Where Temple's bound loses for ¹A′, ³A′ and ³A″ in He₃⁴⁺ (triangle with sides R and 3R/2 at 60°, R = 1.25 bohr)

Two electrons move in the continuum around fixed nuclei: He(1) is a distance R from He(2) and He(3) is 3R/2 from it, at an angle of 60°, where R = 1.25. In atomic units Ĥ = h₁ + h₂ + 1/r₁₂, with h = −∇²/2 − 2/r_He(1) − 2/r_He(2) − 2/r_He(3). Energies omit the nuclear repulsion, 4/1.25 + 4/1.654 + 4/1.875 ≈ 7.752. The point group is Cs, with He(1) at (0.75, 0, 0), He(2) at (−0.12, −0.90, 0) and He(3) at (−0.64, 0.90, 0). In each of the sectors ¹A′ (totally symmetric), ³A′ and ³A″ (transforming like z), the levels are E₀ ≤ E₁ ≤ …, with each multiplet counted once. How is a trial function's residual spread over kinetic energy, and what does weighting it gain?

Bounds are rounded outwards (lower ones and ρ down, upper ones up), and gaps and percentages come from the printed numbers. Gaps, w and w·m are rounded up, and shares of ‖r‖² down.

Certified lower bounds on the levels of h include −5.238 (1a′), −4.145 (2a′), −3.859 (3a′), −2.716 (1a″), −1.859 (2a″) and −1.730 (3a″). Their sums bound the levels of Ĥ, as the repulsion is positive. Bazley's projection, 1/r₁₂ ≥ (Q r₁₂ Q)⁻¹ with Q spanned by the pairs of 39 orbitals, restores part of it:

sector | some low configurations without repulsion | Bazley's E₀ ≥ | Bazley's E₁ ≥
¹A′ | (1a′)² −10.476, 1a′ 2a′ −9.383, 1a′ 3a′ −9.097 | −9.509 | −8.563
³A′ | 1a′ 2a′ −9.383, 1a′ 3a′ −9.097, 2a′ 3a′ −8.004 | −8.783 | −8.404
³A″ | 1a′ 1a″ −7.954, 1a′ 2a″ −7.097, 1a′ 3a″ −6.968 | −7.336 | −6.613

For a normalized ψ of K symmetrized correlated Gaussians, λ = ⟨Ĥ⟩ is an upper bound and r = (Ĥ − λ)ψ is the residual. If λ < ρ ≤ E₁, then (Ĥ − E₀)(Ĥ − ρ) ≥ 0, which gives Temple's E₀ ≥ λ − ‖r‖²/(ρ − λ). Even with half its kinetic energy, h is certified to stay above −7.5. So with T the electrons' kinetic energy and any s > 0, Ĥ + c ≥ (T + s)/2 for c = 15 + s/2. Dividing the product by Ĥ + c discounts the residual's short wavelengths, and gives the weighted bound E₀ ≥ λ − μ(ρ + c)/(ρ − λ) for a certified μ ≥ 2⟨r|(T + s)⁻¹|r⟩. Both norms are rounded up far enough to cover the rounding of λ.

Both norms come from m(t) = ⟨r|exp(−tT)|r⟩, in which kinetic energies above about 1/t are damped: ‖r‖² = m(0), and μ must be at least 2∫exp(−st)m(t)dt over t > 0. That integrand is convex, so trapezoids overestimate it, and any μ ≥ Σ w·m will do. The weight w is exp(−st) times the lengths of the intervals beside t, with 2/s for the unbounded one. Each sector's first table has m for several bases, and that sum for the largest, all rounded up. Its second compares some smaller bases' gaps with their error, estimated by the height δ of their λ above the best one.

¹A′ has ρ = −8.563, s = 2 and c = 16:

t | m, K = 16 | m, K = 64 | m, K = 256 | w | w·m
0 | 4.32 | 1.33 | 0.185 | 2.00×10⁻⁵ | 3.70×10⁻⁶
2×10⁻⁵ | not computed | not computed | 0.0145 | 0.000100 | 1.45×10⁻⁶
0.0001 | not computed | 0.325 | 0.00413 | 0.000480 | 1.99×10⁻⁶
0.0005 | 1.80 | 0.115 | 0.00136 | 0.00190 | 2.59×10⁻⁶
0.002 | 0.855 | 0.0408 | 0.000570 | 0.00947 | 5.40×10⁻⁶
0.01 | 0.338 | 0.0104 | 0.000189 | 0.0471 | 8.91×10⁻⁶
0.05 | 0.0757 | 0.00237 | 3.71×10⁻⁵ | 0.172 | 6.39×10⁻⁶
0.2 | 0.0130 | 0.000375 | 4.60×10⁻⁶ | 0.637 | 2.94×10⁻⁶
1 | 0.00125 | 2.58×10⁻⁵ | 2.42×10⁻⁷ | 0.244 | 5.91×10⁻⁸

The sum is at most 3.35×10⁻⁵. With μ = 3.35×10⁻⁵ and λ = −9.466070 the gap is 3.35×10⁻⁵·7.437/0.903070 ≤ 0.000276, against Temple's 0.185/0.903070 ≤ 0.205. So E₀ ∈ [−9.466346, −9.466070].

K | λ | δ | ‖r‖² | μ | Temple gap/δ | weighted gap/δ
1 | −8.696 | 0.770 | 8.81 | 1.00 | 86 | 73
2 | −9.011 | 0.455 | 9.88 | 0.717 | 48 | 26
4 | −9.272 | 0.194 | 9.01 | 0.355 | 66 | 19
8 | −9.391 | 0.0751 | 7.20 | 0.157 | 116 | 19
16 | −9.441 | 0.0251 | 4.32 | 0.0513 | 196 | 17

³A′ has ρ = −8.404, s = 2 and c = 16:

t | m, K = 16 | m, K = 64 | m, K = 256 | w | w·m
0 | 3.96 | 1.31 | 0.251 | 5.00×10⁻⁶ | 1.26×10⁻⁶
5×10⁻⁶ | not computed | not computed | 0.0343 | 2.00×10⁻⁵ | 6.86×10⁻⁷
2×10⁻⁵ | not computed | not computed | 0.0131 | 9.50×10⁻⁵ | 1.25×10⁻⁶
0.0001 | not computed | 0.235 | 0.00425 | 0.000480 | 2.04×10⁻⁶
0.0005 | 1.22 | 0.0760 | 0.00141 | 0.00190 | 2.68×10⁻⁶
0.002 | 0.501 | 0.0267 | 0.000497 | 0.00947 | 4.71×10⁻⁶
0.01 | 0.202 | 0.00765 | 0.000141 | 0.0471 | 6.65×10⁻⁶
0.05 | 0.0607 | 0.00182 | 2.77×10⁻⁵ | 0.172 | 4.77×10⁻⁶
0.2 | 0.0119 | 0.000238 | 3.58×10⁻⁶ | 0.637 | 2.29×10⁻⁶
1 | 0.000596 | 1.35×10⁻⁵ | 1.91×10⁻⁷ | 0.244 | 4.67×10⁻⁸

The sum is at most 2.64×10⁻⁵. With μ = 2.64×10⁻⁵ and λ = −8.769551 the gap is 2.64×10⁻⁵·7.596/0.365551 ≤ 0.000549, against Temple's 0.251/0.365551 ≤ 0.687. So E₀ ∈ [−8.770100, −8.769551].

K | λ | δ | ‖r‖² | μ | Temple gap/δ | weighted gap/δ
4 | −8.602 | 0.168 | 10.2 | 0.309 | 307 | 71
8 | −8.706 | 0.0636 | 7.15 | 0.113 | 372 | 45
16 | −8.748 | 0.0216 | 3.96 | 0.0368 | 533 | 38

³A″ has ρ = −6.613, s = 5 and c = 17.5:

t | m, K = 16 | m, K = 64 | m, K = 256 | w | w·m
0 | 2.14 | 0.684 | 0.154 | 2.00×10⁻⁵ | 3.08×10⁻⁶
2×10⁻⁵ | not computed | not computed | 0.0161 | 0.000100 | 1.61×10⁻⁶
0.0001 | not computed | 0.144 | 0.00719 | 0.000480 | 3.46×10⁻⁶
0.0005 | 0.811 | 0.0411 | 0.00240 | 0.00190 | 4.56×10⁻⁶
0.002 | 0.322 | 0.0186 | 0.000932 | 0.00941 | 8.78×10⁻⁶
0.01 | 0.103 | 0.00716 | 0.000326 | 0.0457 | 1.49×10⁻⁵
0.05 | 0.0308 | 0.00174 | 8.45×10⁻⁵ | 0.148 | 1.26×10⁻⁵
0.2 | 0.00597 | 0.000282 | 1.32×10⁻⁵ | 0.203 | 2.68×10⁻⁶

The sum is at most 5.17×10⁻⁵. With μ = 5.17×10⁻⁵ and λ = −7.322050 the gap is 5.17×10⁻⁵·10.887/0.709050 ≤ 0.000794, against Temple's 0.154/0.709050 ≤ 0.218. So E₀ ∈ [−7.322844, −7.322050].

K | λ | δ | ‖r‖² | μ | Temple gap/δ | weighted gap/δ
2 | −7.054 | 0.268 | 4.55 | 0.253 | 38 | 23
4 | −7.213 | 0.109 | 4.71 | 0.158 | 72 | 26
8 | −7.289 | 0.0331 | 3.31 | 0.0495 | 148 | 24
16 | −7.311 | 0.0111 | 2.14 | 0.0162 | 276 | 23
32 | −7.3197 | 0.00235 | 1.26 | 0.00449 | 759 | 29

At most 2.72 m(t) of ‖r‖² can lie at kinetic energies T < 1/t, so the rest lies higher. That share is shown for the largest basis, using a lower bound on its ‖r‖². The table also gives the factors by which the error and the two norms fall as K grows, and the enclosure's width relative to the ionization energy (the ion's ground energy, from a separate trial function, less this level's upper bound: −5.234 + 9.466 = 4.232 for ¹A′, −5.234 + 8.769 = 3.535 for ³A′, −5.234 + 7.322 = 2.088 for ³A″).

sector | share of ‖r‖² | K | δ falls by | μ by | ‖r‖² by | width | seconds for the largest basis
¹A′ | 1 − 2.72·0.0145/0.184 ≥ 78% at T > 50000 | 4 → 16 | 7.7 | 6.9 | 2.1 | 0.0065% | 25
³A′ | 1 − 2.72·0.0131/0.249 ≥ 85% at T > 50000 | 4 → 16 | 7.8 | 8.4 | 2.6 | 0.016% | 26
³A″ | 1 − 2.72·0.0161/0.153 ≥ 71% at T > 50000 | 8 → 32 | 14 | 11 | 2.6 | 0.038% | 36